Rydberg blockade on a 19-site patch of the square lattice, at detuning Δ = 1.5

19 atoms sit on a square grid of spacing 1 (dots are empty):
  .  1  2  3  4  5  .
  .  6  7  8  9 10  .
 11 12 13 14 15 16 17
  .  . 18  . 19  .  .
A radius of 2.1 blockades 67 pairs. No such pair may be doubly excited. In units of half the Rabi frequency, H = −Σ σˣᵢ − Δk on the allowed configurations, where k counts excited atoms and Δ = 1.5. Bound the lowest energy E₀.

Bounds, including those on Hψ/ψ, ⟨k⟩ and the cliques' levels, are rounded outwards (lower ones down, upper ones up). Widths come from the printed bounds.

Keeping the blockade only inside the cliques {1,12}, {2,6,7,8,13}, {3,4,5,9}, {10,15,16,17}, {11}, {14,18,19} enlarges the space, which can only lower the energy. Each clique is then a superatom whose drive grows as √size, with lowest level −(1.5 + √(2.25 + 4×5))/2 > −3.109, −(1.5 + √(2.25 + 4×4))/2 > −2.887, −(1.5 + √(2.25 + 4×3))/2 > −2.638, −(1.5 + √(2.25 + 4×2))/2 > −2.351 and −(1.5 + √(2.25 + 4×1))/2 = −2, so E₀ ≥ −3.109 − 2×2.887 − 2.638 − 2.351 − 2 = −15.872.

Off-diagonal elements are ≤ 0, so E₀ ≥ min Hψ/ψ for any ψ > 0 (Barta). The N(k) configurations with k excitations leave at most F(k) atoms free to be excited. Take ψ = 0.85ᵏ. Then Hψ/ψ (last column) is lowest for an excited set that leaves the most free:
k | N | such a set | its free atoms | F | −k/0.85 − 1.5k − 0.85F ≥
0 | 1 | {} | {1…19} | 19 | −16.15
1 | 19 | {11} | {1…5,7,8,9,10,14…19} | 15 | −15.43
2 | 104 | {1,11} | {4,5,8,9,10,14…19} | 11 | −14.71
3 | 197 | {1,11,18} | {4,5,8,9,10,15,16,17} | 8 | −14.83
4 | 133 | {1,5,11,17} | {8,14,18,19} | 4 | −14.11
5 | 30 | {1,5,8,11,17} | {18,19} | 2 | −15.09
6 | 2 | {1,5,8,11,17,18} | {} | 0 | −16.06
So this ψ gives E₀ ≥ −16.15. From above, ψ = 1.3ᵏ weights the rows by N×1.69ᵏ ≈ 1, 32.1, 297, 951, 1085, 414, 46.6. The unrounded weights give ⟨k⟩ ≥ 3.597, so E₀ ≤ −(1.5 + 2/1.3)⟨k⟩ ≤ −10.92.

Now let ψ be any function of k. Barta gives E₀ ≥ −14.73 if every ratio r(k) = ψ(k+1)/ψ(k) has F(k)r(k) ≤ 14.73 − 1.5k − k/r(k−1). Rounding each down:
  r(0) = 14.73/19 → 0.775
  r(1) = (14.73 − 1.5 − 1/0.775)/15 → 0.795
  r(2) = (14.73 − 3 − 2/0.795)/11 → 0.837
  r(3) = (14.73 − 4.5 − 3/0.837)/8 → 0.83
  r(4) = (14.73 − 6 − 4/0.83)/4 → 0.977
  r(5) = (14.73 − 7.5 − 5/0.977)/2 → 1.056
and finally 14.73 − 9 − 6/1.056 ≈ 0.048 ≥ 0. This is a tridiagonal eigenproblem with squared off-diagonals (k+1)F(k) = 19, 30, 33, 32, 20, 12. Rayleigh's upper bound replaces F(k) by its mean (k+1)N(k+1)/N(k), giving 19, 2²×104/19 ≈ 21.9, 3²×197/104 ≈ 17.0, 4²×133/197 ≈ 10.8, 5²×30/133 ≈ 5.64, 6²×2/30 ≈ 2.40.

Or each excited atom brings its own factor:
atoms | neighbours | factor | true occupation ≈
11, 17 | 11: {6,12,13} | 1.38 | 0.77
1, 5 | 1: {2,3,6,7,12} | 1.24 | 0.73
18, 19 | 18: {7,12,13,14,19} | 1.06 | 0.35
2, 4 | 2: {1,3,4,6,7,8,13} | 0.68 | 0.02
6, 10 | 6: {1,2,7,8,11,12,13} | 0.4 | 0.002
12, 16 | 12: {1,6,7,11,13,14,18} | 0.4 | 0.01
3 | 3: {1,2,4,5,7,8,9,14} | 0.49 | 0.002
13, 15 | 13: {2,6,7,8,11,12,14,15,18} | 0.4 | 0.01
7, 9 | 7: {1,2,3,6,8,9,12,13,14,18} | 0.39 | 0.01
8 | 8: {2,3,4,6,7,9,10,13,14,15} | 1.1 | 0.64
14 | 14: {3,7,8,9,12,13,15,16,18,19} | 0.37 | 0.02
Of the 486 configurations, none is worse than the first of these three:
  {3,6,15,18} excited, none free: −6 − 1/0.49 − 2/0.4 − 1/1.06 ≥ −13.985
  {3,6,16,18} excited, none free: −6 − 1/0.49 − 2/0.4 − 1/1.06 ≥ −13.985
  {3,6,10,18} excited, none free: −6 − 1/0.49 − 2/0.4 − 1/1.06 ≥ −13.985
So E₀ ≥ −13.985, against −16.15 with one factor.

Barta's and Rayleigh's bounds, each optimized separately, with parameters counted after symmetry and widths relative to the 3.5135 that driving provably gains below −9:
  ψ(k), from the two tridiagonal eigenvalues (6 parameters): [−14.7225, −11.1942], 100%
  a factor per excited atom (11 parameters): [−13.9096, −12.4905], 40%
  × a function of k (16 parameters): [−13.1900, −12.4973], 20%
  × a factor per free atom (26 parameters): [−12.6584, −12.5111], 4.2%
  × pair factors at distance 2 in the blockade graph (62 parameters, 0.3 s): [−12.5600, −12.5129], 1.3%
  eigenvector (all 486 configurations): [−12.5136, −12.5135]

Elsewhere ψ(k) gives [−3.94, −3.51] at Δ = −4, [−9.80, −7.43] at Δ = 0, [−16.81, −13.41] at Δ = 2 and [−120.60, −120.12] at Δ = 20. For large Δ the ends approach −6Δ − 12/Δ and −6Δ − 2.40/Δ.